Sharing out the kinetic energy in LiH₆⁸⁺ as a capped trigonal antiprism

Nuclei 1–3 (charge 1) are at height z = 0.2, 0.3 from the z axis, at azimuths 0°, 120° and 240°; nuclei 4–6 (charge 1) are at height z = −0.2, 0.3 from the z axis, at azimuths 60°, 180° and 300°; nucleus 7 (charge 3) is at (0,0,0.7). They are held fixed. An electron in ℝ³, at distances r₁, …, r₇ from them, has H = −½Δ − 1/r₁ − … − 1/r₆ − 3/r₇ in atomic units. How well do fragments of fewer than 7 nuclei bound its ground energy E from below?

Bounds are rounded outwards (lower ones down, upper ones up). Gaps, and the percentages of them closed, come from the printed bounds.

The point group C₃v makes the sites within {1–3} and {4–6} equivalent. The distances are
site | to 1 | to 2 | to 3 | to 4 | to 5 | to 6 | to 7
1 | 0 | 0.520 | 0.520 | 0.5 | 0.721 | 0.5 | 0.583
4 | 0.5 | 0.5 | 0.721 | 0 | 0.520 | 0.520 | 0.949
7 | 0.583 | 0.583 | 0.583 | 0.949 | 0.949 | 0.949 | 0

If H is an average of Hamiltonians with charges on fewer sites, E is at least the average of their ground energies, since H's ground state is a trial state for each of these fragments. If each fragment's weight is shared among its images under C₃v, it's enough to match the total charges 3 on {1–3}, 3 on {4–6} and 3 on {7}. Single atoms do best with charge 9 each and the weights 1/3, 1/3 and 1/3, which gives E ≥ −40.5. For more sites, a search with linear programs picks weights, and charges in steps of 0.5. Beyond pairs it skips some sets of sites, favouring the most spread out. Pairs are certified in spheroidal coordinates, larger fragments by Birman–Schwinger.

With nearest-neighbour pairs:
−½Δ − 1.5/r₁ − 6/r₄ (sites 0.5 apart) ≥ −21.04, weight 1/2
−½Δ − 4.5/r₁ − 6/r₇ (sites 0.583 apart) ≥ −26.30, weight 1/2
The charges add up: (1/2)(1.5) + (1/2)(4.5) = 3 on {1–3}; (1/2)(6) = 3 on {4–6}; (1/2)(6) = 3 on {7}. So E ≥ −(1/2)(21.04) − (1/2)(26.30) ≥ −23.67.

With all pairs:
−½Δ − 4/r₁ − 4/r₂ (sites 0.520 apart) ≥ −17.34, weight 3/8
−½Δ − 4.5/r₄ − 4.5/r₇ (sites 0.949 apart) ≥ −15.67, weight 1/4
−½Δ − 5/r₄ − 5/r₇ ≥ −18.50, weight 3/8
The charges add up: (3/8)(8) = 3 on {1–3}; (1/4)(4.5) + (3/8)(5) = 3 on {4–6}; (1/4)(4.5) + (3/8)(5) = 3 on {7}. So E ≥ −(3/8)(17.34) − (1/4)(15.67) − (3/8)(18.50) ≥ −17.36.

With triples:
−½Δ − 2.5/r₁ − 2.5/r₂ − 2.5/r₃ (sites 0.520, 0.520, 0.520 apart) ≥ −13.83, weight 1/16
−½Δ − 2.5/r₁ − 3/r₅ − 3/r₇ (sites 0.721, 0.583, 0.949 apart) ≥ −13.37, weight 9/16
−½Δ − 3/r₁ − 3.5/r₅ − 3.5/r₇ ≥ −16.77, weight 3/8
The charges add up: (1/16)(7.5) + (9/16)(2.5) + (3/8)(3) = 3 on {1–3}; (9/16)(3) + (3/8)(3.5) = 3 on {4–6}; (9/16)(3) + (3/8)(3.5) = 3 on {7}. So E ≥ −(1/16)(13.83) − (9/16)(13.37) − (3/8)(16.77) ≥ −14.68.

With quadruples:
−½Δ − 2/r₁ − 1/r₂ − 3/r₅ − 3/r₇ (sites 0.520, 0.721, 0.583, 0.5, 0.583, 0.949 apart) ≥ −14.40, weight 1
Its images average to H, so E ≥ −14.40.

All 7 nuclei together, with 13 Sturmian shells each, give −14.058 ≤ E ≤ −14.046 in 1.1 s. Gaps are measured from −14.046.
fragments | site sets tried | lower | gap/(−E) | previous gap closed | added time
atoms | 3 | −40.5 | 188% | – | –
nearest-neighbour pairs | 2 | −23.67 | 69% | 64% | 0.4 s
all pairs | 6 | −17.36 | 24% | 66% | 0.4 s
triples | 8 | −14.68 | 4.5% | 81% | 8.9 s
quadruples | 6 | −14.40 | 2.5% | 44% | 20 s

By weight, the chosen pairs are 0.788 apart, against 0.613 over all 21 pairs. Searching again without one pair and its equivalents takes −17.36 to −19.97 for {4,7} and −17.71 for {1,2}. The pair bound lets each fragment choose its own state, with these uncertified moments:
state | ⟨−½Δ⟩ | ⟨1/r⟩ at 1–3 | ⟨1/r⟩ at 4–6 | ⟨1/r⟩ at 7
{1,2}, charges 4, 4 | 9.39 | 3.34 | – | –
{4,7}, charges 4.5, 4.5 | 8.84 | – | 2.72 | 2.72
{4,7}, charges 5, 5 | 11.0 | – | 2.95 | 2.95
all 7 | 4.9 | 2.22 | 1.63 | 2.48
On average they pay 9.86 of kinetic energy for 27.2 of attraction, where the real state pays 4.9 for 18.9.